OHe⁹⁺ at a bond length of 0.3: a lower bound from the local energy, built term by term

An electron moves around two fixed nuclei on the z axis: A, of charge 8, at z = −0.15, and B, of charge 2, at z = 0.15. Its distances are a from A and b from B. E is the ground-state energy. In atomic units, without the constant Coulomb energy between A and B,
  H = −∇²/2 + V, with V = −8/a − 2/b.
A large variational calculation gives E ≈ −38.6912 (computed), and the continuum starts at 0. The task is to prove a lower bound without a basis set.

Use the prolate spheroidal coordinates λ = 10(a + b)/3 and μ = 10(a − b)/3, and let p = λ² − μ², so that λ ≥ 1, −1 ≤ μ ≤ 1 and V = 40μ/p − 200λ/(3p). The lowest state is unique and has no nodes, so it is a function of λ and μ. With Δ = ∇²,
  |∇λ|² = 400(λ² − 1)/(9p), |∇μ|² = 400(1 − μ²)/(9p), ∇λ·∇μ = 0, Δλ = 800λ/(9p), Δμ = −800μ/(9p).

The local energy of φ = exp(−S) is
  W = Hφ/φ = V + ΔS/2 − |∇S|²/2.
For any state ψ of this form, integration by parts gives ⟨ψ|H − W|ψ⟩ = ∫|∇ψ − ψ∇φ/φ|²/2 ≥ 0, so E ≥ inf W (Barta's inequality). Here S must be finite inside the region. It may have cusps, but no kink across a surface, which would add a delta function to W. W is concave in the coefficients of S, so optimizing them is a convex problem with one constraint for each configuration, and only a few constraints are active. Adding a multiple of f to S changes W at the rate Δf/2 − ∇S·∇f. It can raise the best bound by at most its coefficient times the sum of these rates, weighted by the active constraints' Lagrange multipliers. Limits are for ε → 0⁺. Where W diverges, the constraint is that its leading coefficient is not negative, and the rates are those of that coefficient. The rates use the printed coefficients. Multipliers and optimized values are only computed. The multipliers add up to 1, apart from those where W diverges, and negligible ones are left out. “Proved” means that W ≥ the bound, with its denominators cleared, was verified rigorously for all configurations by Bernstein subdivision. Proved bounds are rounded down, and the gaps and their percentages come from the bounds and E as printed.

Start with S = αλ + βμ, for which
  W = −200α²(λ² − 1)/(9p) − 200β²(1 − μ²)/(9p) + 200(2α − 3)λ/(9p) + 40(9 − 10β)μ/(9p).
With β = 0.9 and α = 1.5, E ≥ −50 is proved, which leaves a gap of 11 to the computed E.
At the optimum, the active constraints are:
  (1) λ = 3, μ = 1 (on the axis, 0.30 from B): W = −200α²/9 + 50α/3 − 50β/9 − 20, multiplier 1
  (2) λ = 1, μ = ε − 1 (at A): εW → 200α/9 + 200β/9 − 160/3, multiplier 1.2
  (3) λ = 1 + ε, μ = 1 (at B): εW → 200α/9 − 200β/9 − 40/3, multiplier 1
Constraint (1) lies on μ = 1, where
  W = −200α²/9 + 40(9 − 10β)/(9(λ² − 1)) + 200(2α − 3)λ/(9(λ² − 1)).

Each new term comes from a scan of simple ones, with constants sized from the variational wave function. Every candidate in turn is added, with all the coefficients roughly optimized, and one is picked by how much of the gap it closes, with a penalty for a long Δf. The other candidates shown are sampled afterwards, favouring those that gain, but leaving out any that beat it or nearly tie. Pairs of the candidates shown are tried too, though some may be skipped. A pair is kept only if it looks clearly better than those tried that include the term picked and have no tiny coefficient. The search also tries dropping a term that it added earlier, or changing any constant in it. These tries are reported only when they are adopted.

Round 1. About 45 candidates are tried for a term γf, including these:
  f = λ/(5 + λ), Δf = (800λ/(5 + λ) + 800(1 − 2λ²)/(5 + λ)² + 800(λ³ − λ)/(5 + λ)³)/(9p).
  f = μ³, Δf = 800(μ − 2μ³)/(3p).
  f = λμ², Δf = 800(λ − 2λμ²)/(9p).
  f = μ/λ, Δf = −800(μ/λ³ + μ/λ)/(9p).
  f = μ², Δf = 800(1 − 3μ²)/(9p).
  f = 1/(3 − μ), Δf = (800(1 − μ²)/(3 − μ)³ − 800μ/(3 − μ)²)/(9p).
  f = μ⁶, Δf = 800(5μ⁴ − 7μ⁶)/(3p).
With all the coefficients optimized again:
  f | rates at (1), (2), (3) | weighted sum | best γ | bound
  λ/(5 + λ) | −4.3, 3.1, 3.1 | 2.5 | no gain (meaning under about 1% of what is left to gain)
  μ³ | −17, 67, −67 | −3.6 | no gain
  λμ² | −83, −22, −22 | −130 | −0.15 | −43.0
  μ/λ | 5.3, 44, −44 | 14 | no gain
  μ² | −11, −44, −44 | −110 | −0.13 | −40.1
  1/(3 − μ) | −1.4, 1.4, −5.6 | −5.3 | −3.0 | −39.1
  μ⁶ | −33, −130, −130 | −320 | −0.045 | −43.2
Keep 1/(3 − μ), so that S = αλ + βμ + γ/(3 − μ).
With γ = −3, β = 1.344 and α = 1.26, E ≥ −39.11 is proved, which leaves a gap of 0.42.
At the optimum, the active constraints are:
  (1) λ = 1.47, μ = −0.71 (0.11 from A): multiplier 0.87
  (2) λ = 1.47, μ = 0.6 (0.13 from B): multiplier 0.13

Round 2. About 45 candidates are tried for a term δf, including these:
  f = μ⁶.
  f = λ/(2 + λ), Δf = (800λ/(2 + λ) + 800(1 − 2λ²)/(2 + λ)² + 800(λ³ − λ)/(2 + λ)³)/(9p).
  f = λμ, Δf = 0.
  f = μ⁵, Δf = 4000(2μ³ − 3μ⁵)/(9p).
  f = 1/λ, Δf = −800/(9λ³p).
  f = ln(0.5 + μ²), Δf = (800(1 − 3μ²)/(0.5 + μ²) + 1600(μ⁴ − μ²)/(0.5 + μ²)²)/(9p).
  f = ln(10 + λ² − μ²), Δf = (1600(λ² − μ² − λ⁴ + μ⁴)/(10 + λ² − μ²)² − 800(2 − 3λ² − 3μ²)/(10 + λ² − μ²))/(9p).
With all the coefficients optimized again:
  f | rates at (1), (2) | weighted sum | best δ | bound
  μ⁶ | 46, 18 | 42 | 0.00045 | −39.08
  λ/(2 + λ) | −1.5, −1.3 | −1.5 | −0.24 | −38.74
  λμ | 5.84, −40.8 | −0.22 | no gain
  μ⁵ | −42, 16 | −34 | −0.00062 | −39.08
  1/λ | 9.7, 8.9 | 9.6 | 0.027 | −38.86
  ln(0.5 + μ²) | −5.8, −36 | −9.7 | −0.0034 | −39.06
  ln(10 + λ² − μ²) | 0.99, 3.0 | 1.3 | 0.18 | −38.90
Keep λ/(2 + λ), so that S = αλ + βμ + γ/(3 − μ) + δλ/(2 + λ).
With δ = −0.238, γ = −2.94, β = 1.335 and α = 1.3038, E ≥ −38.746 is proved, which leaves a gap of 0.055.
At the optimum, the active constraints are:
  (1) λ = 1.78, μ = −0.72 (0.16 from A): multiplier 0.63
  (2) λ = 1.77, μ = 0.59 (0.18 from B): multiplier 0.22
  (3) λ = 1, μ = −0.71 (between A and B, 0.044 from A): multiplier 0.15
Constraint (3) lies on λ = 1, where
  W = 200(18α + 4δ − 27)/(81(1 − μ²)) + 40(9 − 10β)μ/(9(1 − μ²)) − 400γμ/(9(1 − μ²)(3 − μ)²) + 400γ/(9(3 − μ)³) − 200(β + γ/(3 − μ)²)²/9.

Round 3. About 35 candidates are tried for a term ηf, including these:
  f = 1/(1.5 + μ), Δf = (800μ/(1.5 + μ)² + 800(1 − μ²)/(1.5 + μ)³)/(9p).
  f = ln(0.5 + μ²).
  f = 1/(3 + μ), Δf = (800μ/(3 + μ)² + 800(1 − μ²)/(3 + μ)³)/(9p).
  f = μ⁵.
  f = μ/λ.
  f = ln(3 + λ²), Δf = (800(3λ² − 1)/(3 + λ²) + 1600(λ² − λ⁴)/(3 + λ²)²)/(9p).
With all the coefficients optimized again:
  f | rates at (1), (2), (3) | weighted sum | best η | bound
  1/(1.5 + μ) | 12, 5.3, 68 | 19 | 0.0011 | −38.726
  ln(0.5 + μ²) | −4.4, −23, −20 | −11 | −0.0033 | −38.712
  1/(3 + μ) | 0.10, 1.6, 1.1 | 0.58 | 0.054 | −38.717
  μ⁵ | −26, 10, −140 | −35 | −0.00059 | −38.725
  μ/λ | −6.7, −3.7, 77 | 6.5 | no gain
  ln(3 + λ²) | −9.6, −8.8, 45 | −1.2 | −0.0048 | −38.740
Keep ln(0.5 + μ²), so that S = αλ + βμ + γ/(3 − μ) + δλ/(2 + λ) + η ln(0.5 + μ²).
With η = −0.0033, δ = −0.239, γ = −2.822, β = 1.3223 and α = 1.3032, E ≥ −38.713 is proved, which leaves a gap of 0.022.
At the optimum, the active constraints are:
  (1) λ = 1.78, μ = −0.81 (0.15 from A): multiplier 0.61
  (2) λ = 1, μ = −0.22 (between A and B, 0.12 from A): multiplier 0.12
  (3) λ = 1.78, μ = 0.67 (0.17 from B): multiplier 0.12
  (4) λ = 1.8, μ = −0.2 (0.24 from A): multiplier 0.09
  (5) λ = 1, μ = −0.81 (between A and B, 0.029 from A): multiplier 0.06

Round 4. About 35 candidates are tried for a term ζf, including these:
  f = μ³.
  f = ln(5 + λ − μ), Δf = (800(λ + μ)/(5 + λ − μ) + 400(μ² − λ²)/(5 + λ − μ)²)/(9p).
  f = μ².
  f = μ/(5 + λ), Δf = (−800μ/(5 + λ) − 800λμ/(5 + λ)² + 800μ(λ² − 1)/(5 + λ)³)/(9p).
  f = μ⁴, Δf = 1600(3μ² − 5μ⁴)/(9p).
  f = 1/(3 + μ).
With all the coefficients optimized again:
  f | rates at (1), (2), (3), (4), (5) | weighted sum | best ζ | bound
  μ³ | −0.14, −35, −6.3, −9.3, −1.0 | −5.9 | −0.0011 | −38.7075
  ln(5 + λ − μ) | −3.63, 12.8, −0.231, −0.925, 10.5 | −0.16 | no gain
  μ² | −6.0, 61, −15, 18, −44 | 0.84 | 0.0039 | −38.7092
  μ/(5 + λ) | 0.694, −5.80, −2.37, −1.73, 12.0 | 0.0072 | no gain
  μ⁴ | 8.1, 14, 2.4, 3.6, 59 | 11 | 0.00037 | −38.7082
  1/(3 + μ) | −0.97, 6.8, 1.5, 2.0, −7.1 | 0.16 | 0.024 | −38.7078
Keep μ³, so that S = αλ + βμ + γ/(3 − μ) + δλ/(2 + λ) + η ln(0.5 + μ²) + ζμ³.
With ζ = −0.001, η = −0.00158, δ = −0.239, γ = −2.921, β = 1.3335 and α = 1.3031, E ≥ −38.7082 is proved, which leaves a gap of 0.017.
At the optimum, the active constraints are:
  (1) λ = 1.78, μ = −0.27 (0.23 from A): multiplier 0.564
  (2) λ = 1.78, μ = −0.81 (0.15 from A): multiplier 0.33
  (3) λ = 1, μ = −0.82 (between A and B, 0.027 from A): multiplier 0.06
  (4) λ = 1, μ = 0.55 (between A and B, 0.068 from B): multiplier 0.04
  (5) λ = 1, μ = −0.3 (between A and B, 0.11 from A): multiplier 0.006
  (6) λ = 1, μ = ε − 1 (at A): εW → 200α/9 + 200β/9 + 25γ/18 + 400δ/81 + 200ζ/3 − 800η/27 − 160/3, multiplier 0.1

Round 5. About 25 candidates are tried for a term κf, including these:
  f = ln(3 + λ²).
  f = 1/(1.5 + μ).
  f = ln(1.2 + μ), Δf = (400(μ² − 1)/(1.2 + μ)² − 800μ/(1.2 + μ))/(9p).
  f = 1/(1.5 − μ), Δf = (800(1 − μ²)/(1.5 − μ)³ − 800μ/(1.5 − μ)²)/(9p).
  f = λ/(0.5 + λ), Δf = 1600(2 + λ)/(9(1 + 2λ)³(λ² − μ²)).
  f = ln(1.5 − μ²), Δf = (800(3μ² − 1)/(1.5 − μ²) + 1600(μ⁴ − μ²)/(1.5 − μ²)²)/(9p).
The rates are left out, because not all their weighted sums are reliable.
With all the coefficients optimized again:
  f | best κ | bound
  ln(3 + λ²) | −0.0047 | −38.7040
  1/(1.5 + μ) | no gain
  ln(1.2 + μ) | no gain
  1/(1.5 − μ) | 0.018 | −38.7019
  λ/(0.5 + λ) | 0.011 | −38.7052
  ln(1.5 − μ²) | no gain
Keep 1/(1.5 − μ), so that S = αλ + βμ + γ/(3 − μ) + δλ/(2 + λ) + η ln(0.5 + μ²) + ζμ³ + κ/(1.5 − μ).
With κ = 0.018, ζ = −0.0013, η = −0.0013, δ = −0.239, γ = −3.0242, β = 1.33848 and α = 1.30294, E ≥ −38.7023 is proved, which leaves a gap of 0.011.
At the optimum, the active constraints are:
  (1) λ = 1.79, μ = −0.42 (0.21 from A): multiplier 0.59
  (2) λ = 1.77, μ = −0.62 (0.17 from A): multiplier 0.2
  (3) λ = 1.78, μ = 0.65 (0.17 from B): multiplier 0.12
  (4) λ = 1, μ = −0.62 (between A and B, 0.057 from A): multiplier 0.06
  (5) λ = 1, μ = −0.42 (between A and B, 0.087 from A): multiplier 0.03
  (6) λ = 1, μ = ε − 1 (at A): εW → 200α/9 + 200β/9 + 25γ/18 + 400δ/81 + 200ζ/3 − 800η/27 + 32κ/9 − 160/3, multiplier 0.35
  (7) λ = 1 + ε, μ = 1 (at B): εW → 200α/9 − 200β/9 − 50γ/9 + 400δ/81 − 200ζ/3 − 800η/27 − 800κ/9 − 40/3, multiplier 0.0029

Round 6. About 25 candidates are tried for a term νf, including these:
  f = ln(1 + λ − μ), Δf = (800(λ + μ)/(1 + λ − μ) + 400(μ² − λ²)/(1 + λ − μ)²)/(9p).
  f = 1/λ.
  f = ln(3 + λ²).
  f = μ/λ.
  f = μ⁶.
  f = ln(1 + λ² − μ²), Δf = (1600(λ² − μ² − λ⁴ + μ⁴)/(1 + λ² − μ²)² − 800(2 − 3λ² − 3μ²)/(1 + λ² − μ²))/(9p).
  f = λ/(0.5 + λ).
With all the coefficients optimized again:
  f | best ν | bound
  ln(1 + λ − μ) | no gain
  1/λ | −0.0012 | −38.7000
  ln(3 + λ²) | −0.0048 | −38.6984
  μ/λ | no gain
  μ⁶ | −0.00011 | −38.7003
  ln(1 + λ² − μ²) | no gain
  λ/(0.5 + λ) | 0.012 | −38.6996
Keep ln(3 + λ²), so that S = αλ + βμ + γ/(3 − μ) + δλ/(2 + λ) + η ln(0.5 + μ²) + ζμ³ + κ/(1.5 − μ) + ν ln(3 + λ²).
With ν = −0.005, κ = 0.018, ζ = −0.00123, η = −0.00144, δ = −0.244, γ = −3.0165, β = 1.33756 and α = 1.30671, E ≥ −38.6988 is proved, which leaves a gap of 0.0076.

In all, S = 1.30671λ + 1.33756μ − 3.0165/(3 − μ) − 0.244λ/(2 + λ) − 0.00144 ln(0.5 + μ²) − 0.00123μ³ + 0.018/(1.5 − μ) − 0.005 ln(3 + λ²)
gives E ≥ −38.6988. The gap is 0.067% of the first one, and 0.020% of the binding energy. Optimized, all the terms give −38.6984, and leaving out one that was added earlier would give:
  without 1/(3 − μ): −38.873
  without λ/(2 + λ): −38.91
  without ln(0.5 + μ²): −38.7010
  without μ³: −38.7074
  without 1/(1.5 − μ): −38.7040